The monomer–dimer gas on a three-dimensional net with coordination 4 and 6

The infinite net has sites A and B in each cell (r₁,r₂,r₃). The bonds are A–A(1,0,0), A–B, A–B(0,−1,0), A–B(0,0,−1), A–B(1,−1,−1) and their translates, where a bare letter means cell 0. Dimers cover bonds, no two sharing a site, with activity z = 2. Bound the pressure p = lim (ln Z)/N per site.

Bounds are rounded outwards (lower ones down, upper ones up), and the gaps between them come from the printed numbers.

By Heilmann–Lieb the matching polynomial's roots are real, with squares x ≤ 4(6 − 1) = 20. So p is the mean of g(x) = ½ ln(1 + 2x), whose derivatives alternate in sign. By Godsil, ⟨xᵏ⟩ counts closed walks of length 2k on the tree of self-avoiding paths.

From A, the paths of 1, 2, … steps number 6, 22, 94, 382, 1534, and the closed walks of 2, 4, … steps 6, 6² + 2×5 + 4×3 = 58, 6³ + 2×6×22 + 2×5² + 4×3² + 94 = 660, then 8178 and 106836.
From B, the paths of 1, 2, … steps number 4, 20, 76, 316, 1284, and the closed walks of 2, 4, … steps 4, 4² + 4×5 = 36, 4³ + 2×4×20 + 4×5² + 76 = 400, then 4908 and 63824.
With four rings of 5 bonds per cell, the mean first departs from that on the tree of all non-reversing paths at k = 5: 85350 − 10×4/2 = 85330.

For k = 0, 1, …, the moments mₖ = ⟨xᵏ⟩ begin 1, 5, 47, 530, 6543, 85330, 1154714, 16047372. The means of (20 − x)xᵏ begin 15, 53, 410, 4057, 45530, 551886.

A Gauss, Radau or Lobatto rule replaces the spectrum by a few weighted nodes with the same moments up to order K, fixing none, one or both ends of x's range as nodes. The others are the roots of a polynomial that is orthogonal under the weight which vanishes at those ends. The rule integrates a Hermite interpolant of g, whose remainder has one sign, so rules with a node at 0 give lower bounds and the others upper bounds.
K = 1: Lobatto gives (3/4) g(0) + (1/4) g(20), so p ≥ 0.464.
   Gauss gives g(5), so p ≤ 1.199.
K = 2: Radau gives (22/47) g(0) + (25/47) g(47/5), so p ≥ 0.794.
   Radau gives (225/247) g(53/15) + (22/247) g(20) ≈ 0.9509 + 0.1654, so p ≤ 1.117.
K = 3: Lobatto gives 0.4074 g(0) + 0.55864 g(410/53) + 0.03392 g(20) ≈ 0 + 0.7826 + 0.0630, so p ≥ 0.845.
   Gauss, from the roots of 22x² − 295x + 441, gives 0.6708 g(1.714) + 0.3292 g(11.70) ≈ 0.499 + 0.526, so p ≤ 1.025.
K = 4: Radau, from the roots of 63x² − 1115x + 3803, gives 0.3126 g(0) + 0.4715 g(4.613) + 0.21590 g(13.085) ≈ 0 + 0.548 + 0.356, so p ≥ 0.904.
   Radau, from the roots of 3341x² − 39125x + 46921, gives 0.6099 g(1.356) + 0.3762 g(10.35) + 0.01385 g(20) ≈ 0.400 + 0.579 + 0.026, so p ≤ 1.005.
K = 5: Lobatto, from the roots of 46921x² − 749720x + 2208051, gives 0.2858 g(0) + 0.44865 g(3.8943) + 0.2599 g(12.08) + 0.005613 g(20) ≈ 0 + 0.488 + 0.419 + 0.010, so p ≥ 0.917.
   Gauss, from the roots of 8323x³ − 180805x² + 951638x − 671545, gives 0.49210 g(0.8322) + 0.35645 g(6.959) + 0.15145 g(13.93) ≈ 0.241 + 0.482 + 0.255, so p ≤ 0.978.
K = 6: Radau, from the roots of 671545x³ − 17409427x² + 126712230x − 224479487, gives 0.23718 g(0) + 0.37899 g(2.6184) + 0.27348 g(8.802) + 0.11035 g(14.50) ≈ 0 + 0.3469 + 0.3997 + 0.1877, so p ≥ 0.934.
   Radau, from the roots of 12623215x³ − 252848373x² + 1193033290x − 718354313, gives 0.45803 g(0.7033) + 0.35244 g(6.133) + 0.18721 g(13.19) + 0.0023160 g(20) ≈ 0.201 + 0.456 + 0.310 + 0.004, so p ≤ 0.971.

Gaps are relative to the last row's midpoint, p ≈ 0.951, and some odd K are skipped.
K | p ≥ | p ≤ | gap/p
6 | 0.934 | 0.971 | 3.9%
7 | 0.938 | 0.962 | 2.5%
8 | 0.944 | 0.959 | 1.6%
10 | 0.9479 | 0.9539 | 0.63%
12 | 0.9494 | 0.9520 | 0.27%
These rules and 12 exact moments took 2 s. The Mayer series begins 5 − 47 + 2120/3 − 13086 ≈ −12421, with growing terms. At K = 8, knowing only x ≤ 40 gives p ≤ 0.960, and having no ceiling p ≤ 0.962, which multiply the gap by 1.1 and 1.2.

The covered share of the sites is ρ = ⟨zx/(1 + zx)⟩. Its derivatives in x alternate too, and the rules without the top node are Padé approximants. These are the first few.
ρ ≤ 5z/(1 + 5z) ≤ 0.9091
ρ ≥ 25z/(5 + 47z) ≥ 0.5050
ρ ≤ (110z + 441z²)/(22 + 295z + 441z²) ≤ 0.8351
ρ ≥ (315z + 2614z²)/(63 + 1115z + 3803z²) ≥ 0.6333
ρ ≤ (41615z + 512844z² + 671545z³)/(8323 + 180805z + 951638z² + 671545z³) ≤ 0.7862
K = 12 gives 0.722 ≤ ρ ≤ 0.734. The Bethe approximation, which ignores rings, gives p ≈ 0.9507, and that is not excluded by the bounds.